Ground-state bootstrap of a loop of four Josephson junctions

Superconducting islands 1, 2 and 3 and the ground, 0, are joined by the junctions 1–0 (area 0.5), 1–3 (area 0.75), 2–0 and 2–3 (area 0.5). A junction of the default area, 1, has capacitance C and Josephson energy 4, in units of e²/2C. H = 4nᵀc⁻¹n + V, where c is the capacitance matrix in units of C, nⱼ = −i ∂/∂φⱼ counts Cooper pairs, with no cut-off, and
  V = −2 cos φ₁ − 4 cos φ₂ − 3 cos(φ₁ − φ₃) − 2 cos(φ₂ − φ₃).
Bound the ground energy E₀ on both sides.

Bounds, including derived ones, are rounded outwards (lower ones down, upper ones up). Gaps and growth factors come from the printed numbers.

Here c = [1.25, 0, −0.75; 0, 1.5, −0.5; −0.75, −0.5, 1.25], so the charging energy is (104n₁² + 48n₁n₂ + 144n₁n₃ + 64n₂² + 80n₂n₃ + 120n₃²)/19. The ground state is invariant under (φ₁, φ₂, φ₃) → (−φ₁, −φ₂, −φ₃). For an angle θ, write i[H, θ] = 2κm with [θ, m] = i, and V′ = i[m, V]. The stationarity of m sin tθ is the recursion 2κt⟨m cos tθ m⟩ = ⟨V′ sin tθ⟩ − ½κt³⟨cos tθ⟩. For instance, at t = 1:
  θ = φ₁: κ = 104/19, m = (13n₁ + 3n₂ + 9n₃)/13, V′ = (26 sin φ₁ + 12 sin φ₂ + 12 sin(φ₁ − φ₃) − 12 sin(φ₂ − φ₃))/13
    ⟨m cos θ m⟩ = (247 − 676⟨cos φ₁⟩ + 114⟨cos φ₃⟩ − 247⟨cos 2φ₁⟩ − 114⟨cos(φ₁ + φ₂)⟩ + 114⟨cos(φ₁ − φ₂)⟩ − 114⟨cos(2φ₁ − φ₃)⟩ + 114⟨cos(φ₁ + φ₂ − φ₃)⟩ − 114⟨cos(φ₁ − φ₂ + φ₃)⟩)/2704
  θ = φ₁ − φ₃: κ = 80/19, m = 0.4n₁ − 0.2n₂ − 0.6n₃, V′ = 0.8 sin φ₁ − 0.8 sin φ₂ + 3 sin(φ₁ − φ₃) + 0.8 sin(φ₂ − φ₃)
    ⟨m cos θ m⟩ = (285 + 76⟨cos φ₃⟩ − 400⟨cos(φ₁ − φ₃)⟩ + 76⟨cos(φ₁ − φ₂)⟩ − 76⟨cos(2φ₁ − φ₃)⟩ + 76⟨cos(φ₁ + φ₂ − φ₃)⟩ − 76⟨cos(φ₁ − φ₂ − φ₃)⟩ − 285⟨cos(2φ₁ − 2φ₃)⟩ − 76⟨cos(φ₁ + φ₂ − 2φ₃)⟩)/1600

For a real periodic F, H is the local energy ε = (H exp F)/exp F plus a positive form in the operators ∂ⱼ − ∂ⱼF. Take
  F = 0.26 cos φ₁ + 0.59 cos φ₂ + 0.42 cos(φ₁ − φ₃) + 0.26 cos(φ₂ − φ₃)
  ∂₁F = −0.26 sin φ₁ − 0.42 sin(φ₁ − φ₃)
  ∂₂F = −0.59 sin φ₂ − 0.26 sin(φ₂ − φ₃)
  ∂₃F = 0.42 sin(φ₁ − φ₃) + 0.26 sin(φ₂ − φ₃)
  ε = (−15766 − 6850 cos φ₁ − 23900 cos φ₂ − 4485 cos φ₃ + 2197 cos 2φ₁ + 2301 cos(φ₁ + φ₂) − 14625 cos(φ₁ − φ₃) − 4485 cos(φ₁ − φ₂) + 6962 cos 2φ₂ − 6850 cos(φ₂ − φ₃) + 2184 cos(2φ₁ − φ₃) − 4506 cos(φ₁ + φ₂ − φ₃) + 2028 cos(φ₁ − φ₂ + φ₃) + 2478 cos(φ₁ − φ₂ − φ₃) + 2301 cos(2φ₂ − φ₃) + 4410 cos(2φ₁ − 2φ₃) + 2184 cos(φ₁ + φ₂ − 2φ₃) + 2197 cos(2φ₂ − 2φ₃))/11875
A sum of squares proves ε ≥ −4.9, so E₀ ≥ −4.9.

At level L, an operator O combines products of up to L of V's exponentials, and of up to L − 1 with one nⱼ. Every state has ⟨O†O⟩ ≥ 0, and the ground state is stationary and has ⟨O†[H, O]⟩ ≥ 0 too. The least and greatest ⟨H⟩ that they allow bound E₀, by exactly checked semidefinite duals. The gap is from the lower bound to the best trial energy, relative to the energy gained from V, −E₀ ≈ 3.65.

L | operators | lower, from ⟨O†O⟩ alone | lower | upper | gap | seconds
1 | 12 | −4.76 | −4.36 | none | 0.19 | 0.1
2 | 62 | −3.78 | −3.680 | −0.46 | 0.0085 | 7

Trial states give E₀ ≤ −2.49 (a product state) and E₀ ≤ −3.649 (all |nⱼ| ≤ 9). With constraints left out at level 2:

restriction | lower | distance from the best trial energy grows by
no exponential multiplies an nⱼ | −3.85 | ×6.5
only multiples of one term's angle | −3.726 | ×2.5
⟨O†[H, O]⟩ ≥ 0 only at level 1, stationarity kept | −3.77 | ×3.9
no product of two exponentials | −3.84 | ×6.2
no new operator uses φ₂ | −3.81 | ×5.2

The constraints bound other means too. The last two columns are uncertified.

mean of | certified at level 2, with ⟨H⟩ ≤ the trial energy | an optimum of ⟨O†O⟩ ≥ 0 at level 1 | product state
cos φ₁ | [0.430, 0.517] | 0.56 | 0.46
cos(φ₁ − φ₃) | [0.554, 0.625] | 0.63 | 0.17
cos φ₂ | [0.658, 0.702] | 0.69 | 0.69
cos(φ₂ − φ₃) | [0.430, 0.517] | 0.56 | 0.26
n₁² | [0.243, 0.319] | 0.21 | 0.12
n₁n₂ | [−0.007, 0.017] | 0.0063 | 0 within 10⁻⁴
n₃² | [0.243, 0.319] | 0.21 | 0.076

O = −0.1 sin φ₁ − sin φ₂ − 0.1 sin(φ₁ − φ₃) − 0.1 sin(φ₂ − φ₃) has zero mean, ⟨O[H, O]⟩ ≤ 2.299 and ⟨O²⟩ ≥ 0.413, so E₁ − E₀ ≤ 5.567 (diagonalization gives 4.728). With a flux phase of π on junction 2–3 instead, level 2 and a trial state put E₀ in [−2.9592, −2.9495], higher by at least 0.689. Second-order perturbation theory gives −4.175, which is provably too low. The harmonic approximation min V + ½Σω, with min V ≈ −11 and ω ≈ 5.66, 5.66, 5.66, gives −2.51, which is provably too high.